A contact force in a linear-plus-quartic potential

(a) A particle on the line has H = −d²/dx² − (1/2)δ(x) + V with V = 4x⁴ − |x|/2 (ħ²/2m = 1). Enclose its lowest energy E₀.
(b) As in (a), with H = −d²/dx² − 2δ(x) + V.

Bounds are rounded outwards (lower ones down, upper ones up). Gaps and percentages come from the rounded numbers as printed.

(a) The ground state is even, so work on x > 0. The energy is ∫(ψ′² + Vψ²) − (1/4)ψ(0)². Completing the square with any W gives ∫((ψ′ + Wψ)² + Uψ²), with U = V + W′ − W², plus a boundary term. The boundary term is (W(0) − 1/4)ψ(0)², so W(0) = 1/4 gives E₀ ≥ inf U.

For W = 1/4, U = 4x⁴ − x/2 − 1/16, and
  U + 1/5 = 4x⁴ − x/2 + 11/80 = 4(x² − 1/8)² + (x − 1/4)² + 1/80 ≥ 0
so E₀ ≥ −1/5 = −0.2.

With W = 1/4 + ax, inf U is largest near a = 1.19. For W = 1/4 + x, U = 4x⁴ − x/2 + 1 − (x² + x/2 + 1/16), and
  U − 7/16 = 4x⁴ − x² − x + 1/2 = (x − 1/2)²(4x² + 4x + 2) ≥ 0
so E₀ ≥ 7/16 > 0.437.

With W = 1/4 + ax + bx², inf U is largest near a = 1.00 and b = 1.01. For W = 1/4 + x + x², U = 4x⁴ − x/2 + 2x + 1 − (x⁴ + 2x³ + 3x²/2 + x/2 + 1/16), and
  U − 23/25 = 3x⁴ − 2x³ − 3x²/2 + x + 7/400 = x(x − 7/10)²(3x + 11/5) + (11/100)(x − 39/110)² + 101/27500 ≥ 0
so E₀ ≥ 23/25 = 0.92.

Upper bound. In this form of the energy a trial state needs no condition at 0. Take ψ = (1 + 4x)φ with φ = e^(−3x), so that ψ′/φ = 1 − 12x. Averaging over the normalized φ², ⟨xⁿ⁺¹⟩/⟨xⁿ⟩ = (n + 1)/6, so ⟨x⟩ = 1/6, ⟨x²⟩ = 1/18, ⟨x³⟩ = 1/36, ⟨x⁴⟩ = 1/54, ⟨x⁵⟩ = 5/324 and ⟨x⁶⟩ = 5/324. Then
  norm = ⟨16x² + 8x + 1⟩ = 8/9 + 4/3 + 1 = 29/9
  kinetic = ⟨144x² − 24x + 1⟩ = 8 − 4 + 1 = 5
  potential = ⟨64x⁶ + 32x⁵ + 4x⁴ − 8x³ − 4x² − x/2⟩ = 80/81 + 40/81 + 2/27 − 2/9 − 2/9 − 1/12 = 37/36
Also ψ(0)²/∫φ² = 6, so E₀ ≤ (5 + 37/36 − 3/2)/(29/9) = 163/116 < 1.406.

Take ψ = (1 + 3x + 10x²)φ with φ = e^(−4x), so that ψ′/φ = −40x² + 8x − 1. Averaging over the normalized φ², ⟨xⁿ⁺¹⟩/⟨xⁿ⟩ = (n + 1)/8, so ⟨x⟩ = 1/8, ⟨x²⟩ = 1/32, ⟨x³⟩ = 3/256, ⟨x⁴⟩ = 3/512, ⟨x⁵⟩ = 15/4096, ⟨x⁶⟩ = 45/16384, ⟨x⁷⟩ = 315/131072 and ⟨x⁸⟩ = 315/131072. Then
  norm = ⟨100x⁴ + 60x³ + 29x² + 6x + 1⟩ = 75/128 + 45/64 + 29/32 + 3/4 + 1 = 505/128
  kinetic = ⟨1600x⁴ − 640x³ + 144x² − 16x + 1⟩ = 75/8 − 15/2 + 9/2 − 2 + 1 = 43/8
  potential = ⟨400x⁸ + 240x⁷ + 116x⁶ − 26x⁵ − 26x⁴ − 29x³/2 − 3x² − x/2⟩ = 7875/8192 + 4725/8192 + 1305/4096 − 195/2048 − 39/256 − 87/512 − 3/32 − 1/16 = 5255/4096
Also ψ(0)²/∫φ² = 8, so E₀ ≤ (43/8 + 5255/4096 − 2)/(505/128) = 19079/16160 < 1.181.

So 0.920 ≤ E₀ ≤ 1.181, a gap of 21% of the height above the sum of min V and the bare contact level (1.26). Numerically (uncertified) E₀ ≈ 1.0749. On the same scale the lower bounds −0.200, 0.437 and 0.920 miss it by 101%, 51% and 12%, and the upper bounds 1.406 and 1.181 by 26% and 8.4%.

(b) The energy is ∫(ψ′² + Vψ²) − ψ(0)². The boundary term is (W(0) − 1)ψ(0)², so W(0) = 1 gives E₀ ≥ inf U.

For W = 1, U = 4x⁴ − x/2 − 1, and
  U + 9/8 = 4x⁴ − x/2 + 1/8 = (x − 1/3)²(4x² + 8x/3 + 19/18) + (5/18)(x − 1/6)² ≥ 0
so E₀ ≥ −9/8 = −1.125.

With W = 1 + ax + bx², inf U is largest near a = 0.328 and b = 1.10. For W = 1 + x/3 + x², U = 4x⁴ − x/2 + 2x + 1/3 − (x⁴ + 2x³/3 + 19x²/9 + 2x/3 + 1), and
  U + 7/10 = 3x⁴ − 2x³/3 − 19x²/9 + 5x/6 + 1/30 = x(x − 7/12)²(3x + 17/6) + (25/144)(x − 2/5)² + 7x/864 + 1/180 ≥ 0
so E₀ ≥ −7/10 = −0.7.

Upper bound. Take ψ = (1 + 5x/2)φ with φ = e^(−3x), so that ψ′/φ = −15x/2 − 1/2. Averaging over the normalized φ², ⟨xⁿ⁺¹⟩/⟨xⁿ⟩ = (n + 1)/6, so ⟨x⟩ = 1/6, ⟨x²⟩ = 1/18, ⟨x³⟩ = 1/36, ⟨x⁴⟩ = 1/54, ⟨x⁵⟩ = 5/324 and ⟨x⁶⟩ = 5/324. Then
  norm = ⟨25x²/4 + 5x + 1⟩ = 25/72 + 5/6 + 1 = 157/72
  kinetic = ⟨225x²/4 + 15x/2 + 1/4⟩ = 25/8 + 5/4 + 1/4 = 37/8
  potential = ⟨25x⁶ + 20x⁵ + 4x⁴ − 25x³/8 − 5x²/2 − x/2⟩ = 125/324 + 25/81 + 2/27 − 25/288 − 5/36 − 1/12 = 397/864
Also ψ(0)²/∫φ² = 6, so E₀ ≤ (37/8 + 397/864 − 6)/(157/72) = −791/1884 < −0.419.

Take ψ = (1 + 3x + 6x²)φ with φ = e^(−4x), so that ψ′/φ = −24x² − 1. Averaging over the normalized φ², ⟨xⁿ⁺¹⟩/⟨xⁿ⟩ = (n + 1)/8, so ⟨x⟩ = 1/8, ⟨x²⟩ = 1/32, ⟨x³⟩ = 3/256, ⟨x⁴⟩ = 3/512, ⟨x⁵⟩ = 15/4096, ⟨x⁶⟩ = 45/16384, ⟨x⁷⟩ = 315/131072 and ⟨x⁸⟩ = 315/131072. Then
  norm = ⟨36x⁴ + 36x³ + 21x² + 6x + 1⟩ = 27/128 + 27/64 + 21/32 + 3/4 + 1 = 389/128
  kinetic = ⟨576x⁴ + 48x² + 1⟩ = 27/8 + 3/2 + 1 = 47/8
  potential = ⟨144x⁸ + 144x⁷ + 84x⁶ + 6x⁵ − 14x⁴ − 21x³/2 − 3x² − x/2⟩ = 2835/8192 + 2835/8192 + 945/4096 + 45/2048 − 21/256 − 63/512 − 3/32 − 1/16 = 1195/2048
Also ψ(0)²/∫φ² = 8, so E₀ ≤ (47/8 + 1195/2048 − 8)/(389/128) = −3157/6224 < −0.507.

So −0.700 ≤ E₀ ≤ −0.507, a gap of 34% of the height above the sum of min V and the bare contact level (0.565). Numerically (uncertified) E₀ ≈ −0.5527. On the same scale the lower bounds −1.125 and −0.700 miss it by 101% and 26%, and the upper bounds −0.419 and −0.507 by 24% and 8.1%.